Local-energy lower bounds in the triplet M = 0⁻ sector of charges −1, −1, +1 with masses 1, 1, 2 in a plane

Particles 1, 2 and 3 have charges −1, −1, +1 and masses 1, 1, 2, and move in a continuous plane, with 1/r potentials. The first two are identical, with spin ½. With ħ = 1,
H = p₁²/2 + p₂²/2 + p₃²/4 − 1/r₁ − 1/r₂ + 1/r₁₂,
where r₁ and r₂ are measured from particle 3 and p₃ = −p₁ − p₂.
The triplet M = 0⁻ sector has angular momentum 0, odd parity under reflection and antisymmetry in the positions of 1 and 2. It has no s orbitals, so its continuum starts at E∞ = −0.14814814…, the 2p energy of the pair (1, 3), whose reduced mass is 2/3. Bound the bottom E₁ of its spectrum from below without knowing any higher level, with gaps relative to |E∞|.

Bounds and the final range are rounded outwards (lower ends down, upper ends up). Gaps come from the printed numbers.

Barta's inequality. Every function of the sector is A times a function of r₁, r₂, r₁₂, with A = x₁y₂ − y₁x₂. Take φ = N exp(−S) with N = A, which needn't be normalizable. Writing ψ = φf gives ⟨H⟩ = ∫ |φ|² Σᵢ|∇ᵢf|²/(2mᵢ) + ⟨Hφ/φ⟩, so E₁ is at least the infimum of the local energy Hφ/φ = V + Σᵢ(ΔᵢS − |∇ᵢS|² + 2∇ᵢS·∇ᵢN/N)/(2mᵢ), as the kinetic energy annihilates N. The poles of the potential V cancel if S's slope in each distance is exactly that pair's reduced mass times its attraction, divided by ½ (in a plane) plus the order of N's zero where that pair meets, here (2/3) × 1/1.5 and −0.5 × 1/1.5. That gives S₀ = (4/9)r₁ + (4/9)r₂ − (1/3)r₁₂ and, with θᵢ the angle at particle i,
Hφ/φ = −11/27 + (4/27) cos θ₁ + (4/27) cos θ₂ − (8/81) cos θ₃.
This is least on a straight line, since a stationary triangle would need all three cosines' coefficients to share a strict sign. With particle 1, 2 or 3 in the middle it is −41/81, −41/81 or −1/81, so E₁ ≥ −41/81. Dropping the repulsion and p₃² gives −4/9, which is better. From above, 154 Hylleraas terms give E₁ ≤ −0.149779.

Cubic corrections. Take S = S₀ + P/(ℓ² + r₁² + r₂²) with ℓ = 7, where the cubic P leaves those slopes unchanged wherever two particles meet. Hφ/φ is concave in P, so the best P solves a convex problem. Its terms were dropped one at a time, always the one least missed on a sample of triangles. The table admits them in the reverse order, and gives the best bound so far:
term added | E₁ ≥ | gap/|E∞|
r₁₂² | −41/81 | 2.4
(r₁ + r₂)(r₁r₂ − r₁₂²) | −0.377 | 1.5
(r₁³ + r₂³) | −0.312 | 1.1
r₁₂³ | −0.305 | 1.0
[r₁r₂(r₁ + r₂ − r₁₂) + r₁₂(r₁² + r₂²)/2] | −0.2449 | 0.64
(r₁² + r₂²) | −0.225 | 0.51
With all the terms, ℓ = 1 gives −0.276, ℓ = 3 gives −0.2485, ℓ = 20 gives −0.291 and ℓ = 40 gives −0.373.

Certificates. Clearing denominators turns Hφ/φ − E into a polynomial of degree 11, and its Bernstein coefficients are checked to be nonnegative on boxes of size and shape that cover all triangles, however large. With P's coefficients rounded, which can cost a little,
P = 1.7r₁₂² − 0.16(r₁ + r₂)(r₁r₂ − r₁₂²) proves E₁ ≥ −0.378;
P = 1.7r₁₂² − 0.17(r₁³ + r₂³) − 0.015r₁₂³ − 0.096(r₁ + r₂)(r₁r₂ − r₁₂²) proves E₁ ≥ −0.309;
P = 1.8(r₁² + r₂²) + 1.1r₁₂² − 0.43(r₁³ + r₂³) − 0.2r₁₂³ − 0.33(r₁ + r₂)(r₁r₂ − r₁₂²) + 0.35[r₁r₂(r₁ + r₂ − r₁₂) + r₁₂(r₁² + r₂²)/2] proves E₁ ≥ −0.2261. On a few triangles, the local energy of S₀ compares as follows with that for the last P, whose three parts use the unrounded slopes:
r₁, r₂, r₁₂ | Hφ/φ for S₀ | S's three slopes | V | terms linear in S | quadratic term | Hφ/φ
2, 4, 2 | −0.506 | 0.467, 0.369, −0.179 | −0.2500 | 0.4546 | −0.4014 | −0.1968
2, 4, 6 | −0.012 | 0.529, 0.462, −0.101 | −0.5833 | 0.7818 | −0.1583 | 0.0402
2, 10, 8 | −0.506 | 0.456, 0.0673, 0.0180 | −0.4750 | 0.5125 | −0.1679 | −0.1304
2, 10, 12 | −0.012 | 0.520, 0.137, −0.0311 | −0.516667 | 0.598151 | −0.161737 | −0.080253
4, 6, 8 | −0.151 | 0.425, 0.284, −0.00957 | −0.2917 | 0.2565 | −0.1760 | −0.2112
6, 8, 10 | −0.200 | 0.333, 0.183, 0.0365 | −0.192 | 0.110 | −0.122 | −0.204

What holds the cubic bound down at ℓ = 7. The dual optimum (uncertified) is a distribution over the triangles where Hφ/φ is least, here with r₁ ≤ r₂. Each row merges nearby triangles and shows the heaviest:
weight | r₁, r₂, r₁₂
59% | 5.86, 5.87, 9.73
18% | infinitely large, as 1.00 : 1.00 : ≈ 0 (flat)
10% | 2.65, 2.65, ≈ 0 (flat)
9% | ≈ 0, 5.72, 5.72 (flat)
4% | infinitely large, as ≈ 0 : 1.00 : 1.00 (flat)
< 1% | all others

Higher degrees. Take S = S₀ + P/(ℓ² + r₁² + r₂²)ⁿ, with P of degree 2n + 1 and ℓ from a coarse scan:
n | coefficients | ℓ | E₁ ≥ | gap/|E∞| | seconds
1 | 6 | 7 | −0.225 | 0.51 | 0.3
2 | 23 | 7 | −0.162 | 0.082 | 1
3 | 55 | 7 | −0.15208 | 0.016 | 6
4 | 106 | 7 | −0.150189 | 0.0028 | 30
So −0.150189 ≤ E₁ ≤ −0.149779. The binding energy lies between 0.001630 and 0.002041.